Making a bootstrap see the offset charge of a Cooper-pair box with Josephson energy −4 cos φ + 0.5 cos 2φ

An island has H = 4(n − g)² + V in units of e²/2C, with V = −4 cos φ + 0.5 cos 2φ and offset charge g = 0.5. The phase has period 2π, and n = −i d/dφ counts Cooper pairs, with no cut-off. Bound the ground energy E₀.

Bounds, including those on the charging energy, ε and the shift, are rounded outwards (lower ones down, upper ones up). Gaps and percentages come from the printed numbers.

The charging energy is 4n² − 4n + 1. With u = exp(iφ), n − g has the same commutators as n, so squares alone can't prove more than the ground energy at g = 0. But charges are integers, which makes P = n(n − 1) nonnegative.

Subtracting
  n(n − 1)
leaves the charging energy 3n² − 3n + 1, which is at least 0.25 for all real n. Its offset can only raise the energy, so E₀ ≥ 0.25 + min ε, where ε is the local energy of any exp F under 3n² + V. Take
  F = 0.81 cos φ − 0.06 cos 2φ
  ∂F = −0.81 sin φ + 0.12 sin 2φ
  ε = −1.00575 − 1.2784 cos φ + 0.76415 cos 2φ − 0.2916 cos 3φ + 0.0216 cos 4φ
A sum of squares proves ε ≥ −1.8, so E₀ ≥ −1.55. On the charge states −1, 0, 1, 2,
  H = [9, −2, 0.25, 0; −2, 1, −2, 0.25; 0.25, −2, 1, −2; 0, 0.25, −2, 9],
and the vector (0.17, 1, 1, 0.17) gives E₀ ≤ −1.29740.

Level L imposes ⟨O†O⟩ ≥ 0 on products of up to L of V's exponentials, or up to L − 1 and one charge, and ⟨O†PO⟩ ≥ 0 on products of up to L − 1. The duals are checked exactly. The gap is the distance to the best upper bound, relative to the shift E₀(g) − E₀(0) ≈ 0.135.

L | free moments | lower bound without P | with P | gap | seconds
1 | 8 | −1.57 | −1.54 | 1.8 | 0.01
2 | 20 | −1.4357 | −1.29858 | 0.0063 | 0.02
3 | 32 | −1.432570 | −1.2977340 | 8.9×10⁻⁶ | 0.05

A trial state with |n| ≤ 30 gives E₀ ≤ −1.2977328. At g = 0, the last bound without P and a similar trial state put E₀(0) in [−1.432570, −1.4325290], so the shift lies in [0.1347950, 0.1348372]. At level 2 the heaviest term with P is about 1.9 O†PO, with O ≈ 1 − 0.2u − 0.2u⁻¹, rounded to tenths and without any smaller terms.

kept at level 2 (selected cases) | lower bound | part of the full gain
no P | −1.4357 | 0%
only ⟨P⟩ ≥ 0 | −1.4235 | 8.9%
everything | −1.2986 | 100%

The last optimum without P has ⟨n⟩ = g and ⟨n(n − 1)⟩ = −0.038, which no integer charge allows.

As the offset varies:

g | E₀, from level 2 and a trial state
0.1 | [−1.4265, −1.4206]
0.2 | [−1.3955, −1.3887]
0.3 | [−1.3514, −1.3471]
0.4 | [−1.3133, −1.3117]